Spectral gap of a quantum graph with twelve vertices and 20 wires

The wires are AC, BC, BD, BE, DK, EG, FI, FK, GH, HJ, HL, JK of length 1; AB, AI, AJ, CG, CJ, DF, EF, IK of length 2. The Hamiltonian is −d²/dx², with ψ continuous and outgoing slopes that add up to zero at each vertex, so λ₁ = 0. Bound the gap λ₂. Then enclose the next levels.

Bounds are rounded outwards (lower ones down, upper ones up). Percentages and ratios come from the printed bounds.

Cutting HL disconnects the graph, so rearrangement compares it only with an interval of the same length 28 (Nicaise): λ₂ ≥ π²/784 ≥ 0.0125.

From above, take ψ linear on each wire, with A = 1, B = 1, C = 4, D = −5, E = 2, F = −7, G = 7, H = 9, I = −8, J = 3, K = −5, L = 11.

wire | ℓ | ∫ψ′² | ∫ψ | ∫ψ²
AB | 2 | 0 | 2 | 2
AC | 1 | 9 | 5/2 | 7
AI | 2 | 81/2 | −7 | 38
AJ | 2 | 2 | 4 | 26/3
BC | 1 | 9 | 5/2 | 7
BD | 1 | 36 | −2 | 7
BE | 1 | 1 | 3/2 | 7/3
CG | 2 | 9/2 | 11 | 62
CJ | 2 | 1/2 | 7 | 74/3
DF | 2 | 2 | −12 | 218/3
DK | 1 | 0 | −5 | 25
EF | 2 | 81/2 | −5 | 26
EG | 1 | 25 | 9/2 | 67/3
FI | 1 | 1 | −15/2 | 169/3
FK | 1 | 4 | −6 | 109/3
GH | 1 | 4 | 8 | 193/3
HJ | 1 | 36 | 6 | 39
HL | 1 | 4 | 10 | 301/3
IK | 2 | 9/2 | −13 | 86
JK | 1 | 64 | −1 | 19/3
all | 28 | 575/2 | 1/2 | 2080/3

With its mean removed, λ₂ ≤ (575/2)/(2080/3 − (1/2)²/28) = 96600/232957 ≤ 0.4147.

On all such functions, ∫ψ′² − 0.39∫ψ² has the diagonal (1.59, 2.85, 2.22, 1.98, 1.98, 2.22, 1.98, 2.61, 1.35, 2.22, 2.85, 0.87) and the off-diagonals −1.065 for ℓ = 1 and −0.63 for ℓ = 2. Of its pivots 1.59, 2.60, 0.656, 0.979, −0.046, 37.5, 7.66, 2.46, 1.27, 2.24, 1.50, 0.106, one is negative, so these functions' gap exceeds 0.39. The rest of a general ψ vanishes at the vertices, adds its energy without a cross term, and costs at least π²/4. By Cauchy–Schwarz, 1/λ₂ ≤ 1/0.39 + 4/π², so λ₂ ≥ 0.3367. Dividing the wires into equal elements, the same two arguments give:

length | nodes | lower | upper | width/upper | time
1 | 20 | 0.378 | 0.394 | 4.1% | 1 ms
1/2 | 48 | 0.3807 | 0.3846 | 1.0% | 2 ms
1/4 | 104 | 0.38129 | 0.38222 | 0.24% | 6 ms
1/8 | 216 | 0.38141 | 0.38165 | 0.063% | 30 ms

On a wire of length ℓ, a solution of energy k² is fixed by its end values, which allows an exact count. The number of levels below k² is Σ⌊kℓ/π⌋ plus the number of negative Gaussian pivots of the vertex matrix with diagonal Σ cot kℓ and off-diagonals −1/sin kℓ.

Here every kℓ is below π, so only the pivots count.

k | pivots, A to L | count
0.61762 | 2.45, 4.12, 0.813, 1.12, −2.64, 5.92, 7.56, 3.83, 1.87, 3.35, 1.84, 6.4×10⁻⁵ | 1
0.61763 | 2.45, 4.12, 0.813, 1.12, −2.65, 5.92, 7.56, 3.83, 1.87, 3.35, 1.84, −8.4×10⁻⁵ | 2

The count alone gives 0.381454 ≤ λ₂ ≤ 0.381467, and its lower bound is 31 times the first one.

The same count encloses the next levels, here beside Friedlander's lower bound (nπ/56)² and the levels ((n − 1)π/28)² of an interval, which are no bound in general.

n | Friedlander | interval | lower | upper
3 | 0.0283 | 0.0504 | 0.5910 | 0.5911
4 | 0.0503 | 0.113 | 0.6891 | 0.6893
5 | 0.0786 | 0.201 | 0.9652 | 0.9654
6 | 0.113 | 0.315 | 1.219 | 1.220
7 | 0.154 | 0.453 | 1.362 | 1.363
8 | 0.201 | 0.617 | 1.642 | 1.643
9 | 0.254 | 0.806 | 1.858 | 1.859
10 | 0.314 | 1.02 | 2.324 | 2.325
11 | 0.380 | 1.26 | 2.777 | 2.779
12 | 0.453 | 1.52 | 2.964 | 2.965